Temple's inequality by Wick ordering in three dimensions

(a) A particle in three dimensions has H = −∇² + V with V = x⁴ + x²y²/5 − x²z² + z⁴/4 + y² + 4z² (ħ²/2m = 1). E₀ is its lowest energy. Enclose E₀ from the mean and variance of H in a Gaussian.
(b) As in (a), with V = x⁴ + x²y² − x²z² + z⁴/4 + y² + 4z².
(c) As in (a), with V = x⁴ + 2x²y² − x²z² + z⁴/4 + y² + 4z².

Bounds are rounded outwards (lower ones down, upper ones up), and energy variances are rounded up. Gaps and percentages come from the rounded numbers as printed.

(a) The ground state is unchanged by every reversal of coordinates that keeps V; let E₁ be the next such level. With V₀ = x² + y² + 9z²/4,
  V − V₀ = (x² − z²/2 − 1/2)² + x²y²/5 + 5z²/4 − 1/4
V₀'s first such excited state is the one that grows as x² times its Gaussian, at 1 + 1 + 3/2 + 2 + 2 = 15/2, so E₁ ≥ 15/2 − 1/4 = 29/4 = ρ. If E₁ ≥ ρ, then (H − E₀)(H − ρ) ≥ 0, so a state of mean energy η < ρ and variance σ² gives Temple's bounds η − σ²/(ρ − η) ≤ E₀ ≤ η.

If a Gaussian φ² gives x the variance α, the Wick powers :x²: = x² − α, :x³: = x³ − 3αx and :x⁴: = x⁴ − 6αx² + 3α² are orthogonal, with ⟨(:xⁿ:)²⟩ = n!αⁿ. Mixed powers are their products. In them, the constant term of Hφ/φ is η and the rest gives σ².

Take φ = e^(−x² − y²/2 − z²), with variances (1/4, 1/2, 1/4). Then
  Hφ/φ = x⁴ + x²y²/5 − x²z² + z⁴/4 − 4x² + 5
    = :x⁴: + (1/5):x²y²: − :x²z²: + (1/4):z⁴: − (53/20):x²: + (1/20):y²: + (1/8):z²: + 1343/320
  σ² = (3/32) + (1/5)²(1/16) + (1/64) + (1/4)²(3/32) + (53/20)²(1/8) + (1/20)²(1/2) + (1/8)²(1/8) ≤ 0.999
with 88% of that from :x²:. So η = 1343/320 and E₀ ≥ 1343/320 − 0.999/(29/4 − 1343/320) > 3.869.

Take φ = e^(−3x²/4 − y²/2 − z²), with variances (1/3, 1/2, 1/4). Then
  Hφ/φ = x⁴ + x²y²/5 − x²z² + z⁴/4 − 9x²/4 + 9/2
    = :x⁴: + (1/5):x²y²: − :x²z²: + (1/4):z⁴: − (2/5):x²: + (1/15):y²: + (1/24):z²: + 3917/960
  σ² = (8/27) + (1/5)²(1/9) + (1/36) + (1/4)²(3/32) + (2/5)²(2/9) + (1/15)²(1/2) + (1/24)²(1/8) ≤ 0.373
with 79% of that from :x⁴:. So η = 3917/960 and E₀ ≥ 3917/960 − 0.373/(29/4 − 3917/960) > 3.962.

So 3.962 ≤ E₀ ≤ 4.081, a gap of 2.9% of the zero-point energy. Numerically (uncertified) E₀ ≈ 4.0486. On the same scale the lower bounds 3.869 and 3.962 miss it by 4.4% and 2.1%, and the upper bounds 4.197 and 4.081 by 3.7% and 0.80%.

(b) With V₀ = x² + y² + 9z²/4,
  V − V₀ = (x² − z²/2 − 1/2)² + x²y² + 5z²/4 − 1/4
V₀'s first such excited state is the one that grows as x² times its Gaussian, at 1 + 1 + 3/2 + 2 + 2 = 15/2, so E₁ ≥ 15/2 − 1/4 = 29/4 = ρ.

Take φ = e^(−x² − y²/2 − z²), with variances (1/4, 1/2, 1/4). Then
  Hφ/φ = x⁴ + x²y² − x²z² + z⁴/4 − 4x² + 5
    = :x⁴: + :x²y²: − :x²z²: + (1/4):z⁴: − (9/4):x²: + (1/4):y²: + (1/8):z²: + 275/64
  σ² = (3/32) + (1/16) + (1/64) + (1/4)²(3/32) + (9/4)²(1/8) + (1/4)²(1/2) + (1/8)²(1/8) ≤ 0.844
with 75% of that from :x²:. So η = 275/64 and E₀ ≥ 275/64 − 0.844/(29/4 − 275/64) > 4.011.

Take φ = e^(−3x²/4 − 5y²/8 − z²), with variances (1/3, 2/5, 1/4). Then
  Hφ/φ = x⁴ + x²y² − x²z² + z⁴/4 − 9x²/4 − 9y²/16 + 19/4
    = :x⁴: + :x²y²: − :x²z²: + (1/4):z⁴: − (1/10):x²: − (11/48):y²: + (1/24):z²: + 4037/960
  σ² = (8/27) + (16/225) + (1/36) + (1/4)²(3/32) + (1/10)²(2/9) + (11/48)²(8/25) + (1/24)²(1/8) ≤ 0.421
with 70% of that from :x⁴:. So η = 4037/960 and E₀ ≥ 4037/960 − 0.421/(29/4 − 4037/960) > 4.066.

So 4.066 ≤ E₀ ≤ 4.206, a gap of 3.4% of the zero-point energy. Numerically (uncertified) E₀ ≈ 4.1742. On the same scale the lower bounds 4.011 and 4.066 miss it by 3.9% and 2.6%, and the upper bounds 4.297 and 4.206 by 2.9% and 0.76%.

(c) With V₀ = x² + y² + 9z²/4,
  V − V₀ = (x² − z²/2 − 1/2)² + 2x²y² + 5z²/4 − 1/4
V₀'s first such excited state is the one that grows as x² times its Gaussian, at 1 + 1 + 3/2 + 2 + 2 = 15/2, so E₁ ≥ 15/2 − 1/4 = 29/4 = ρ.

Take φ = e^(−x² − y²/2 − z²), with variances (1/4, 1/2, 1/4). Then
  Hφ/φ = x⁴ + 2x²y² − x²z² + z⁴/4 − 4x² + 5
    = :x⁴: + 2:x²y²: − :x²z²: + (1/4):z⁴: − (7/4):x²: + (1/2):y²: + (1/8):z²: + 283/64
  σ² = (3/32) + 2²(1/16) + (1/64) + (1/4)²(3/32) + (7/4)²(1/8) + (1/2)²(1/2) + (1/8)²(1/8) ≤ 0.875
with 44% of that from :x²:. So η = 283/64 and E₀ ≥ 283/64 − 0.875/(29/4 − 283/64) = 47639/11584 > 4.112.

Take φ = e^(−5x²/6 − 2y²/3 − z²), with variances (3/10, 3/8, 1/4). Then
  Hφ/φ = x⁴ + 2x²y² − x²z² + z⁴/4 − 25x²/9 − 7y²/9 + 5
    = :x⁴: + 2:x²y²: − :x²z²: + (1/4):z⁴: − (43/90):x²: − (8/45):y²: + (3/40):z²: + 6947/1600
  σ² = (243/1250) + 2²(81/1600) + (9/400) + (1/4)²(3/32) + (43/90)²(9/50) + (8/45)²(9/32) + (3/40)²(1/8) ≤ 0.476
with 43% of that from :x²y²:. So η = 6947/1600 and E₀ ≥ 6947/1600 − 0.476/(29/4 − 6947/1600) > 4.178.

So 4.178 ≤ E₀ ≤ 4.342, a gap of 3.8% of the zero-point energy. Numerically (uncertified) E₀ ≈ 4.3027. On the same scale the lower bounds 4.112 and 4.178 miss it by 4.4% and 2.9%, and the upper bounds 4.422 and 4.342 by 2.8% and 0.91%.